Certifying the spin gap of a C₁₂H₁₂ hydrocarbon with one square in the Hubbard model

The molecule is C₁₂H₁₂, with the SMILES C=CC=CC=C(C=C)C1=CC=C1. Its 12 carbons, numbered in that order, have one π orbital each, and the 12 bonds are 1–2–…–8, 9–10–11–12, 6–9 and 9–12. The Hamiltonian is H = −t Σ hᵢⱼ + U Σ nᵢ↑nᵢ↓, where hᵢⱼ = Σσ (c†ᵢσ cⱼσ + h.c.) hops along a bond. Here t = 1 and U = 3, so energies are in units of t.

For 12 π electrons in this finite lattice model, E(S) is the lowest energy with total spin S. Which spin lies lowest, and by how much?

Bounds are rounded outwards (lower ones down, upper ones up). Gaps and ratios come from the rounded numbers.

The Hückel levels are ±2.285, ±1.798, ±1.513, ±1, ±0.509 and 0 (twice), so 12 free electrons leave an open shell, with two in the two orbitals at 0. That level is spanned by |1⟩ − |3⟩ + |5⟩ − |9⟩ + |11⟩ and |10⟩ − |12⟩, which share no atom. Atoms 1, 3, 5, 7, 9 and 11 form one sublattice, against six in the other, so Lieb's theorem gives S = 0, but not the size of the gap. The table has the first four of the seven possible spins.

S | multiplets | free electrons | E(S) ≤ (Lanczos vector)
0 | 226,512 | −14.21 | −7.915
1 | 382,239 | −14.21 | −7.777
2 | 196,625 | −13.19 | −7.188
3 | 44,044 | −11.19 | −6.097

The trial states suggest Δ = E(1) − E(0) ≈ 0.138, but a positive lower bound on Δ needs a lower bound on E(1) above −7.915. We minimize ⟨H⟩ over moments for which ⟨A†B⟩ is a positive semidefinite matrix, and verify the dual solution in interval arithmetic. The sector enters as ⟨A†Z⟩ = 0 for Z = Σnᵢ − 12 and the total Sᶻ − S and S⁺, which annihilate a multiplet's top state. Moments are averaged over particle–hole conjugation and the symmetry (10↔12). Rung 0 draws A and B from 1, cᵢσ, nᵢ, nᵢ↑nᵢ↓, cᵢ↑cᵢ↓ and the spins Sᵢ, and each later rung adds a family, all together with adjoints, spin-rotated images and i ↔ j.

rung | added | moments | seconds | E(0) ≥ | E(1) ≥ | Δ ≥ | Δ ≤
0 | – | 265 and 469 | 0.4 | −14.209 | −14.209 | −6.294 | 6.432
1 | nᵢ↓cᵢ↑ on the 12 atoms | 346 and 636 | 0.5 | −8.896 | −8.622 | −0.707 | 1.119
2 | Sᶻᵢcⱼ↑ + S⁻ᵢcⱼ↓ on the 12 bonds | 614 and 1206 | 1.8 | −8.307 | −8.154 | −0.239 | 0.530
3 | Sᶻᵢcₖ↑ + S⁻ᵢcₖ↓ on the 12 pairs i, k two bonds apart | 1073 and 2168 | 8.3 | −8.130 | −8.024 | −0.109 | 0.353
4 | c†ⱼ↓cᵢ↑cᵢ↓ on the 12 bonds | 1629 and 3330 | 19 | −8.122 | −8.013 | −0.098 | 0.345
5 | c†ᵢσ cⱼσ′ and cᵢσ cⱼσ′ on the 12 bonds | 1912 and 3993 | 36 | −8.103 | −7.983 | −0.068 | 0.326

No rung proves Δ > 0: the last leaves 0.206 between the bounds on E(1), which is 1.5 times the expected gap. The differences of each rung's two lower bounds, 0.274, 0.153, 0.106, 0.109 and 0.120 from rung 1 on, are only estimates. At rung 3, a rotation-invariant mixture with only ⟨S²⟩ ≥ 2 has 1073 moments and gives E(1) ≥ −8.129, a loss of 0.105. Keeping Sᶻ = 1 but dropping the condition on S⁺ gives −8.025, a loss of 0.001.

Some uncertified moments at rung 5, beside the symmetry-averaged trial states', are:

moment | S = 0, optimum | S = 0, trial | S = 1, optimum | S = 1, trial
⟨Sᶻ₁⟩ | 0.000 | 0.000 | 0.168 | 0.179
⟨Sᶻ₂⟩ | 0.000 | 0.000 | −0.044 | −0.071
⟨Sᶻ₃⟩ | 0.000 | 0.000 | 0.138 | 0.179
⟨Sᶻ₄⟩ | 0.000 | 0.000 | −0.026 | −0.067
⟨Sᶻ₅⟩ | 0.000 | 0.000 | 0.111 | 0.157
⟨Sᶻ₆⟩ | 0.000 | 0.000 | 0.011 | −0.019
⟨Sᶻ₇⟩ | 0.000 | 0.000 | 0.0005 | 0.009
⟨Sᶻ₈⟩ | 0.000 | 0.000 | 0.040 | −0.004
⟨h₁₂⟩ | 1.334 | 1.412 | 1.290 | 1.346
⟨h₂₃⟩ | 0.954 | 0.865 | 0.990 | 0.940
⟨h₃₄⟩ | 1.181 | 1.238 | 1.102 | 1.098
⟨h₄₅⟩ | 1.065 | 0.989 | 1.131 | 1.136
⟨h₅₆⟩ | 1.063 | 1.105 | 0.967 | 0.908
⟨h₆₇⟩ | 0.792 | 0.747 | 0.819 | 0.755
⟨h₆₉⟩ | 0.970 | 0.921 | 1.029 | 1.107
⟨h₇₈⟩ | 1.448 | 1.476 | 1.416 | 1.470
electrons per orbital at −1.000 | 1.812 | 1.801 | 1.805 | 1.800
electrons per orbital at −0.509 | 1.677 | 1.665 | 1.633 | 1.676
electrons per orbital at 0.000 | 1.000 | 1.000 | 1.000 | 1.000
electrons per orbital at 0.509 | 0.322 | 0.335 | 0.367 | 0.324

For other values of U the first rungs give these lower bounds on Δ.

U | E(0) ≤ | E(1) ≤ | difference | rung 1 | rung 2 | rung 3
1 | −11.631 | −11.607 | 0.024 | −0.178 | −0.071 | −0.028
2 | −9.545 | −9.464 | 0.081 | −0.479 | −0.165 | −0.076
4 | −6.667 | −6.494 | 0.173 | −0.836 | −0.283 | −0.119
8 | −3.918 | −3.765 | 0.153 | −0.826 | −0.288 | −0.071
16 | −2.073 | −1.987 | 0.086 | −0.531 | −0.189 | −0.018